A ladder of bounds on the lowest ¹Ag, ³B₃u and ¹B₃u levels of HeH₄⁴⁺ (flat bow tie, R = 2 bohr)

Two electrons move in the continuum around fixed nuclei: the equilateral triangles He–H(1)–H(2) and He–H(3)–H(4), of side R, point in opposite directions from He, in one plane, with H(1) on the same side as H(3), where R = 2. In atomic units Ĥ = h₁ + h₂ + 1/r₁₂, with h = −∇²/2 − 2/r_He − 1/r_H(1) − 1/r_H(2) − 1/r_H(3) − 1/r_H(4). Energies omit the nuclear repulsion, 2·1/2 + 4·2/2 + 2·1/3.464 + 2·1/4 ≈ 6.077. The point group is D2h, with He at (0, 0, 0) and H(1) at (−1.73, 1.00, 0) and the others placed by symmetry. In each of the sectors ¹Ag (totally symmetric), ³B₃u (transforming like x) and ¹B₃u, the levels are E₀ ≤ E₁ ≤ …, with each multiplet counted once. Enclose E₀.

Bounds are rounded outwards (lower ones and ρ down, upper ones up). Percentage gaps come from the printed numbers.

The simplest bound unites the centres. With the hydrogen-like g_A = −∇²/2 − 6/r_A, h = (1/3)g_He + (1/6)g_H(1) + (1/6)g_H(2) + (1/6)g_H(3) + (1/6)g_H(4), so dropping the repulsion and filling each g's shells gives at least −36 for singlets (1s²) and −22.5 for triplets (1s 2s). The states of h below −0.76 are counted by the eigenvalues above 1 of its Birman–Schwinger kernel. Expanding that in 1925 Sturmians, with a bound on the rest, shows that eigenvalue number 34 is at most 0.985, so there are only 33: 9×ag + 5×b₃u + 6×b₂u + 5×b₁u + 3×b₁g + 2×b₂g + 2×b₃g + au. Gaussian orbitals |i⟩ approximate those, and b₃u + b₁g + ag + b₂u more allow for correlation. Bounds on their residuals prove h ≥ Σ eᵢ|i⟩⟨i| − 0.76(1 − P), where P projects on all 37. These are the main ones used below, with their radius about the centre of charge, their mean inverse distance from each kind of centre (which shows where they sit) and their e:

orbital | √⟨r²⟩ | ⟨1/r_He⟩ | ⟨1/r_H(1)⟩ | e
1ag | 0.875 | 1.99 | 0.51 | −4.012
1b₃u | 1.92 | 0.63 | 0.61 | −2.698
2ag | 2.15 | 0.76 | 0.59 | −2.425
3ag | 2.5 | 0.53 | 0.41 | −1.666
2b₃u | 3.0 | 0.52 | 0.42 | −1.483
4ag | 2.7 | 0.44 | 0.37 | −1.440
3b₃u | 3.2 | 0.35 | 0.37 | −1.175

¹Ag has 10·11/2 (ag⊗ag) + 6·7/2 (b₃u⊗b₃u) + 7·8/2 (b₂u⊗b₂u) + 5·6/2 (b₁u⊗b₁u) + 4·5/2 (b₁g⊗b₁g) + 2·3/2 (b₂g⊗b₂g) + 2·3/2 (b₃g⊗b₃g) + 1·2/2 (au⊗au) = 136 configurations. ³B₃u has 10·6 (ag⊗b₃u) + 7·4 (b₂u⊗b₁g) + 5·2 (b₁u⊗b₂g) + 2·1 (b₃g⊗au) = 100 configurations. ¹B₃u has 10·6 (ag⊗b₃u) + 7·4 (b₂u⊗b₁g) + 5·2 (b₁u⊗b₂g) + 2·1 (b₃g⊗au) = 100 configurations. Without repulsion a configuration has its bare energy, the sum of its e. A state with an electron outside P is only known to lie above −4.012 − 0.76 = −4.772, a ceiling on every bound from these orbitals. Bazley's projection restores part of the repulsion: by Cauchy–Schwarz, 1/r₁₂ is at least the operator that is (Q r₁₂ Q)⁻¹ on a set Q of configurations and 0 elsewhere, so that replacement lowers every level.

Alone in Q, a configuration is lifted by 1/⟨r₁₂⟩, which is less than its true ⟨1/r₁₂⟩, while the others stay at their bare energies. The lowest few are:

sector | configuration | bare | ⟨r₁₂⟩ | bare + 1/⟨r₁₂⟩ | ⟨1/r₁₂⟩
¹Ag | (1ag)² | −4.012 − 4.012 = −8.024 | 1.105 | −7.12 | 1.24
¹Ag | 1ag 2ag | −4.012 − 2.425 = −6.437 | 2.121 | −5.97 | 0.686
¹Ag | 1ag 3ag | −4.012 − 1.666 = −5.678 | 2.467 | −5.27 | 0.507
¹Ag | 1ag 4ag | −4.012 − 1.440 = −5.452 | 2.679 | −5.08 | 0.441
³B₃u | 1ag 1b₃u | −4.012 − 2.698 = −6.710 | 2.100 | −6.23 | 0.548
³B₃u | 1ag 2b₃u | −4.012 − 1.483 = −5.495 | 2.891 | −5.15 | 0.445
³B₃u | 1ag 3b₃u | −4.012 − 1.175 = −5.187 | 3.191 | −4.87 | 0.353
³B₃u | 1b₃u 2ag | −2.698 − 2.425 = −5.123 | 3.354 | −4.82 | 0.349
¹B₃u | 1ag 1b₃u | −4.012 − 2.698 = −6.710 | 1.844 | −6.17 | 0.676
¹B₃u | 1ag 2b₃u | −4.012 − 1.483 = −5.495 | 2.824 | −5.14 | 0.533
¹B₃u | 1ag 3b₃u | −4.012 − 1.175 = −5.187 | 3.190 | −4.87 | 0.356
¹B₃u | 1b₃u 2ag | −2.698 − 2.425 = −5.123 | 1.856 | −4.58 | 0.710

With Q made of all configurations of the lowest orbitals (48 s in all), each sector's first two levels are bounded as follows:

orbitals | size of Q in ¹Ag | E₀ ≥ | E₁ ≥ | size of Q in ³B₃u | E₀ ≥ | E₁ ≥ | size of Q in ¹B₃u | E₀ ≥ | E₁ ≥
1 | 1 | −7.119 | −6.437 | 0 | −6.710 | −5.495 | 0 | −6.710 | −5.495
2 | 2 | −7.115 | −6.437 | 1 | −6.234 | −5.495 | 1 | −6.168 | −5.495
3 | 4 | −7.081 | −5.899 | 2 | −6.224 | −5.495 | 2 | −6.166 | −5.495
4 | 5 | −7.079 | −5.898 | 2 | −6.224 | −5.495 | 2 | −6.166 | −5.495
6 | 7 | −7.076 | −5.897 | 3 | −6.223 | −5.495 | 3 | −6.162 | −5.495
9 | 13 | −7.066 | −5.894 | 8 | −6.207 | −5.187 | 8 | −6.135 | −5.187
13 | 25 | −7.057 | −5.873 | 13 | −6.206 | −5.187 | 13 | −6.135 | −5.187
33 | 109 | −7.047 | −5.864 | 75 | −6.201 | −5.116 | 75 | −6.126 | −5.085
35 | 119 | −7.041 | −5.862 | 90 | −6.198 | −5.107 | 90 | −6.120 | −5.072
37 | 136 | −7.016 | −5.840 | 100 | −6.197 | −5.106 | 100 | −6.119 | −5.072

For a normalized ψ of K symmetrized correlated Gaussians, λ = ⟨Ĥ⟩ is an upper bound and r = (Ĥ − λ)ψ is the residual. If λ < ρ ≤ E₁, then (Ĥ − E₀)(Ĥ − ρ) ≥ 0, which gives Temple's E₀ ≥ λ − ‖r‖²/(ρ − λ). Even with half its kinetic energy, h is certified to stay above −6.8. So with T the electrons' kinetic energy and any s > 0, Ĥ + c ≥ (T + s)/2 for c = 13.6 + s/2. Dividing the product by Ĥ + c discounts the residual's short wavelengths, and gives the weighted bound E₀ ≥ λ − μ(ρ + c)/(ρ − λ) for a certified μ ≥ 2⟨r|(T + s)⁻¹|r⟩. Both norms are rounded up far enough to cover the rounding of λ.

¹Ag has ρ = −5.84, s = 2 and c = 14.6:

K | λ | ‖r‖² | μ | Temple's bound | weighted bound | seconds
2 | −6.835 | 6.52 | 0.198 | −13.39 | −8.579 | 0.2
4 | −6.893 | 4.76 | 0.0858 | −11.42 | −7.607 | 0.5
8 | −6.923 | 2.64 | 0.0216 | −9.37 | −7.098 | 1.2
16 | −6.9320 | 1.46 | 0.00338 | −8.27 | −6.9592 | 2.7
32 | −6.93320 | 0.599 | 0.000488 | −7.482 | −6.93712 | 5.9
64 | −6.933369 | 0.234 | 5.00×10⁻⁵ | −7.148 | −6.933770 | 18
128 | −6.9333855 | 0.0837 | 5.25×10⁻⁶ | −7.0100 | −6.9334276 | 63

In the last row ρ − λ = 1.0933855, so the weighted bound subtracts 5.25×10⁻⁶·8.76/1.0933855 ≤ 0.0000421.

³B₃u has ρ = −5.106, s = 5 and c = 16.1:

K | λ | ‖r‖² | μ | Temple's bound | weighted bound | seconds
2 | −6.068 | 4.74 | 0.160 | −11.00 | −7.897 | 0.2
4 | −6.145 | 3.36 | 0.0516 | −9.38 | −6.691 | 0.4
8 | −6.173 | 1.97 | 0.0146 | −8.02 | −6.324 | 0.9
16 | −6.1793 | 1.10 | 0.00334 | −7.21 | −6.2136 | 2.3
32 | −6.18091 | 0.518 | 0.000585 | −6.663 | −6.18690 | 5.4
64 | −6.181163 | 0.183 | 6.90×10⁻⁵ | −6.352 | −6.181869 | 18
128 | −6.1811918 | 0.0837 | 8.39×10⁻⁶ | −6.2591 | −6.1812776 | 62

In the last row ρ − λ = 1.0751918, so the weighted bound subtracts 8.39×10⁻⁶·10.994/1.0751918 ≤ 0.0000858.

¹B₃u has ρ = −5.072, s = 5 and c = 16.1:

K | λ | ‖r‖² | μ | Temple's bound | weighted bound | seconds
2 | −5.974 | 5.21 | 0.167 | −11.76 | −8.016 | 0.2
4 | −6.057 | 3.67 | 0.0542 | −9.79 | −6.664 | 0.3
8 | −6.078 | 2.54 | 0.0198 | −8.61 | −6.296 | 0.9
16 | −6.0883 | 1.13 | 0.00439 | −7.21 | −6.1360 | 2.1
32 | −6.09033 | 0.564 | 0.000695 | −6.645 | −6.09786 | 6.0
64 | −6.090634 | 0.297 | 8.96×10⁻⁵ | −6.383 | −6.091605 | 19
128 | −6.090668 | 0.0930 | 1.28×10⁻⁵ | −6.1820 | −6.090807 | 60

In the last row ρ − λ = 1.018668, so the weighted bound subtracts 1.28×10⁻⁵·11.028/1.018668 ≤ 0.000139.

Here are the lower bounds together. In brackets is each one's gap to the best upper bound, relative to the ionization energy (the ion's ground energy, from a separate trial function, less this level's upper bound: −4.008 + 6.933 = 2.925 for ¹Ag, −4.008 + 6.181 = 2.173 for ³B₃u, −4.008 + 6.090 = 2.082 for ¹B₃u).

method | ¹Ag | ³B₃u | ¹B₃u
united centres | −36 (994%) | −22.5 (751%) | −36 (1437%)
bare | −8.024 (37%) | −6.710 (24%) | −6.710 (30%)
Bazley, one configuration | −7.119 (6.3%) | −6.234 (2.4%) | −6.168 (3.7%)
Bazley, 37 orbitals | −7.016 (2.8%) | −6.197 (0.73%) | −6.119 (1.4%)
Temple | −7.0100 (2.6%) | −6.2591 (3.6%) | −6.1820 (4.4%)
weighted | −6.9334276 (0.0014%) | −6.1812776 (0.0039%) | −6.090807 (0.0067%)
E₀ ∈ | [−6.9334276, −6.9333855] | [−6.1812776, −6.1811918] | [−6.090807, −6.090668]

³B₃u − ¹Ag is in [0.7521079, 0.7522358], and the first row whose bound on ³B₃u proves that order is "bare". ¹B₃u − ¹Ag is in [0.8425785, 0.8427596], and the first row whose bound on ¹B₃u proves that order is "bare". Adding at least 6.077 for the centres puts ¹Ag above −0.857, at least 1.990 above separated ground-state He + H⁺ + H⁺ + H⁺ + H⁺ (at most −(2 − 5/16)² ≤ −2.847, by a screened 1s² trial function). Adding at least 6.077 for the centres puts ³B₃u above −0.105, at least 2.395 above separated ground-state He⁺ + H + H⁺ + H⁺ + H⁺ (−2 − 1/2 = −2.5). The lowest triplet is ³B₃u, as the same methods give ³Ag ≥ −5.958, ³B₂u ≥ −5.859, ³B₁g ≥ −5.591 and at least −5.590 in every other sector. The last trial functions have these means, which are not bounds (Σ runs over the electrons, and equivalent centres are averaged):

state | kinetic energy | r₁₂ | 1/r₁₂ | Σ1/r_He | Σ1/r_H(1)
¹Ag | 2.931 | 1.42 | 0.937 | 3.347 | 1.027
³B₃u | 2.742 | 2.28 | 0.500 | 2.487 | 1.112
¹B₃u | 2.885 | 2.11 | 0.561 | 2.561 | 1.103